7 to 40 fermions held together by a Yukawa potential

N identical fermions move in the three-dimensional continuum at zero total momentum, with H = Σpᵢ²/2m + Σv(rᵢⱼ) over all pairs and v(r) = −exp(−0.05r)/r. Units are ħ = m = 1. They have four spin states. Bound the bottom E of the spectrum when these hold 2 + 2 + 2 + 1, 3 + 3 + 1 + 1, 10 + 10 + 6 + 5 or 17 + 12 + 7 + 4 particles.

Bounds are rounded outwards (lower ones down, upper ones up), with each boson energy in the summary rounded up. Gaps come from the printed numbers.

Pairs. At zero total momentum H is the sum over pairs of ap² + v with a = 2/N (Hall–Post), so an even pair is above that operator's lowest even level, and an odd pair above its lowest odd one (0 if there is none). Even pairs outnumber odd ones by at most Σ(column − row) over the Young diagram whose columns are the spin populations.
Stars. H is also half the sum, over each choice of a central particle, of the others moving independently around it in ap² + v with a = 1/(N − 1) (Lévy-Leblond). They must fill its levels by Pauli's rule. Let Fₙ be the sum of the lowest n states; labels such as 1p count the levels within a partial wave. A spin state with n particles then contributes [(N − n)Fₙ + nFₙ₋₁]/2.
Upper bounds come from determinants of oscillator orbitals, the lowest being exp(−r²/2s), filled in the order x, y, z, xx, xy, xz, yy, …. With Q quanta, their internal kinetic energy is (Q + (3/2)(N − 1))/2s, and their potential energy is a sum of Talmi integrals Iₖ, the means of v in the densities r²ᵏ exp(−r²/2s). As v is concave in r², any tangent α + λr² lies above it, and that solvable problem bounds E from the same side (envelope theory).

N = 2 + 2 + 2 + 1. At a = 2/7 the even and odd levels are at least −0.8261 and −0.1722. The diagram gives 6, so on average at least 7.5 of the 21 pairs are odd, and E ≥ 13.5 × (−0.8261) + 7.5 × (−0.1722) ≥ −12.45. At a = 1/6 the lowest states are at or above −1.4507 (1s) and −0.3275 (2s), so E ≥ 7.5 F₂ + 6 F₁ = 7.5 × (−1.7782) + 6 × (−1.4507) ≥ −22.05. The determinant has Q = 3 and ⟨H⟩ = 6/s + (51/4)I₀ + 6I₁ + (9/4)I₂. At s = 0.705, I₀, I₁, … ≈ −0.9019, −0.5857, −0.4594, so ⟨H⟩ ≈ 8.511 − 16.047 and E ≤ −7.53. The tangent at r = 2.3 has α ≈ −0.6036 and λ ≈ 0.04084, so E ≤ 21α + 12√(14λ) ≤ −3.60.

N = 3 + 3 + 1 + 1. At a = 1/4 the even and odd levels are at least −0.9510 and −0.2030. The diagram gives 2, so at least 13 of the 28 pairs are odd, and E ≥ 15 × (−0.9510) + 13 × (−0.2030) ≥ −16.91. At a = 1/7 the lowest states are at or above −1.7006 (1s), −0.3896 (2s) and −0.3893 (1p ×3), so E ≥ 5 F₃ + 3 F₂ + 7 F₁ = 5 × (−2.4795) + 3 × (−2.0902) + 7 × (−1.7006) ≥ −30.58. The determinant has Q = 4 and ⟨H⟩ = 7.25/s + 14I₀ + 12I₁ + 2I₂. At s = 0.623, I₀, I₁, … ≈ −0.9624, −0.6260, −0.4916, so ⟨H⟩ ≈ 11.64 − 21.97 and E ≤ −10.33. The tangent at r = 2.16 has α ≈ −0.6458 and λ ≈ 0.04935, so E ≤ 28α + 14.5√(16λ) ≤ −5.19.

N = 10 + 10 + 6 + 5. At a = 2/31 the even and odd levels are at least −3.826 and −0.920. The diagram gives −78, so on average at least 271.5 of the 465 pairs are odd, and E ≥ 193.5 × (−3.826) + 271.5 × (−0.920) ≥ −991. At a = 1/30 the lowest states are at or above −7.451 (1s), −1.826 (2s, 1p ×3) and −0.785 (3s, 2p ×3, 1d ×5), so E ≥ 21 F₁₀ + 10 F₉ + 12.5 F₆ + 16 F₅ + 2.5 F₄ = 21 × (−18.680) + 10 × (−17.895) + 12.5 × (−15.540) + 16 × (−14.755) + 2.5 × (−12.929) ≥ −1034. The determinant has Q = 42 and ⟨H⟩ = 43.5/s + 117I₀ + (1621/8)I₁ + (163/8)I₂ + (739/8)I₃ + (261/8)I₄. At s = 0.117, I₀, I₁, … ≈ −2.283, −1.506, −1.195, −1.018, −0.8992, so ⟨H⟩ ≈ 372 − 720 and E ≤ −348. The tangent at r = 1.09 has α ≈ −1.327 and λ ≈ 0.3855, so E ≤ 465α + 87√(62λ) ≤ −191.

N = 17 + 12 + 7 + 4. At a = 1/20 the even and odd levels are at least −4.951 and −1.201. The diagram gives −191, so on average at least 485.5 of the 780 pairs are odd, and E ≥ 294.5 × (−4.951) + 485.5 × (−1.201) ≥ −2042. At a = 1/39 the lowest states are at or above −9.701 (1s), −2.388 (2s, 1p ×3), −1.035 (3s, 2p ×3), −1.034 (1d ×5) and −0.561 (4s, 3p ×3), so E ≥ 11.5 F₁₇ + 8.5 F₁₆ + 14 F₁₂ + 6 F₁₁ + 16.5 F₇ + 3.5 F₆ + 18 F₄ + 2 F₃ = 11.5 × (−30.246) + 8.5 × (−29.685) + 14 × (−26.495) + 6 × (−25.461) + 16.5 × (−21.323) + 3.5 × (−20.288) + 18 × (−16.865) + 2 × (−14.477) ≥ −1880. The determinant has Q = 69 and ⟨H⟩ = 63.75/s + ⟨V⟩. At s = 0.101, ⟨H⟩ ≈ 631.2 − 1227.1 and E ≤ −595. The tangent at r = 1.07 has α ≈ −1.3525 and λ ≈ 0.40759, so E ≤ 780α + 127.5√(80λ) ≤ −326.

Summary. The first bound puts every pair in the even level. The gap is between the best lower bound and the upper one, relative to the size of the lower bound.
N | no Pauli rule | parity | stars | upper bound | gap
2 + 2 + 2 + 1 | −17.35 | −12.45 | −22.05 | −7.53 | 40% (parity)
3 + 3 + 1 + 1 | −26.63 | −16.91 | −30.58 | −10.33 | 39% (parity)
10 + 10 + 6 + 5 | −1780 | −991 | −1034 | −348 | 65% (parity)
17 + 12 + 7 + 4 | −3862 | −2042 | −1880 | −595 | 68% (stars)
Subtracting the energy of a Gaussian state of as many bosons proves that antisymmetry costs at least −12.45 + 14.56 = 2.11 for N = 7, −16.91 + 22.39 = 5.48 for N = 8, −991 + 1506 = 515 for N = 31 and −1880 + 3271 = 1391 for N = 40.